An exciton in a square quantum well

An electron and a hole with m_h/m_e = 3 lie between hard walls at z = 0 and 0.125. With p their relative momentum in the plane and r their distance, H = ½p² − 0.375∂²/∂z_e² − 0.125∂²/∂z_h² − 1/r, in effective atomic units. In the continuum, enclose E, the third level with L_z = 0 that is even about the midplane, measured from 32π².

Bounds are rounded outwards (lower ones down, upper ones up), with the costs Δ rounded down, and θ and the lowest K up. Percentages come from the printed bounds, and the one after “at most” is rounded up.

With ρ the distance in the plane, 1/r ≤ 1/ρ gives the two-dimensional level n = 5/2, E ≥ −2/25.

Subband n is sin(nπz/0.125). The next six pairs of electron and hole subbands of even parity, (1, 3), (2, 2), (1, 5), (2, 4), (3, 1) and (3, 3), cost 2, 3, 6, 6, 6 and 8 times 32π² more than the lowest, or at least Δ = 631, 947, 1894, 1894, 1894 and 2526. Hydrogen's ground state gives ⟨1/r⟩ ≤ √(2⟨K⟩) for the whole kinetic energy K. The ratio of that bound to K's excess over the threshold falls as K grows. So in the higher subbands it is greatest at their lowest K, about 948, where it's √1896/631 ≤ θ = 0.07. So 0.93Δ is left after the attraction. Let V(ρ) be the elements of 1/r from the lowest subband, with V₁ the diagonal one. Keeping that subband alone, the planar well of depth V₁ bounds E from above. Completing a square with each higher subband's remaining cost gives the deeper well W = V₁ + ΣV²/(0.93Δ), which bounds it from below. The table shows three of the V. Its W sums five, unrounded, and charges the rest of the variance to the sixth Δ.
ρ | 1/ρ | V₁ | V to (1, 3) | V to (2, 2) | V to (1, 5) | variance of 1/r | W | 1/ρ + 0.0001
0.005 | 200 | 64.1 | −13 | 26 | −0.28 | 2600 | 66.0 | 200
0.01 | 100 | 48.2 | −8.4 | 16 | −0.26 | 700 | 48.8 | 100
0.03 | 33.3 | 25.7 | −2.5 | 4.5 | −0.18 | 38 | 25.7 | 33.3
0.08 | 12.5 | 11.7 | −0.38 | 0.66 | −0.051 | 0.74 | 11.7 | 12.5
0.2 | 5.00 | 4.94 | −0.034 | 0.058 | −0.0059 | 0.0058 | 4.94 | 5.00
0.6 | 1.67 | 1.66 | −0.0014 | 0.0023 | −2.5e-4 | 9.3e-6 | 1.66 | 1.67
1 | 1.00 | 0.999 | −3.0e-4 | 5.1e-4 | −5.5e-5 | 4.4e-7 | 0.999 | 1.00
4 | 0.250 | 0.250 | −4.6e-6 | 7.9e-6 | −8.6e-7 | 1.1e-10 | 0.250 | 0.250
10 | 0.100 | 0.100 | −3.0e-7 | 5.1e-7 | −5.5e-8 | 4.4e-13 | 0.100 | 0.100
20 | 0.0500 | 0.0500 | −3.7e-8 | 6.3e-8 | −6.9e-9 | <1e-13 | 0.0500 | 0.0501
The last column is proved to exceed W, so E ≥ −0.0001 − 1²/(2·2.5²) ≥ −0.0801, which gains nothing. The mean squared separation along z is (1/64)·(1/6 − 1/π²) ≈ 0.001021, so far out V₁ ≈ 1/ρ − 5.11e-4/ρ³.

Fine staircases put V₁'s level between −0.0775794 and −0.0775413, so E ≤ −0.0775413. All the V² add up to the variance of 1/r in the lowest subband, so W's sum can stop after a few terms, with the remainder charged to the next Δ:
terms | next Δ | lower | gap/binding | seconds
0 | 631 | −0.0776192 | 0.10% | 0.7
1 | 947 | −0.0776069 | 0.085% | 0.8
2 | 1894 | −0.0775986 | 0.074% | 0.7
3 | 1894 | −0.0775986 | 0.074% | 0.7
5 | 2526 | −0.0775968 | 0.072% | 0.7
So one subband misses at most 0.072% of the binding energy, which is taken at the upper bound. The staircases' own error is 69% of the last gap.

The one-subband state has ⟨ρ⟩ ≈ 9.80 and ⟨V₁⟩ ≈ 0.153, and ⟨V²⟩/Δ is 0.0019/631 ≈ 3.0e-6 for (1, 3), 0.0065/947 ≈ 6.9e-6 for (2, 2), 5.1e-6/1894 ≈ 2.7e-9 for (1, 5), 6.4e-4/1894 ≈ 3.4e-7 for (2, 4) and 0.0019/1894 ≈ 1.0e-6 for (3, 1) (uncertified).

Scaling the width, with each E measured from its own subband:
width | θ | lower | upper | gap/binding
0.0375 | 0.021 | −0.0791520 | −0.0791220 | 0.038%
0.075 | 0.042 | −0.0784292 | −0.0783900 | 0.050%
0.1 | 0.056 | −0.0779975 | −0.0779508 | 0.060%
0.125 | 0.07 | −0.0775968 | −0.0775413 | 0.072%
0.15 | 0.083 | −0.0772222 | −0.0771568 | 0.085%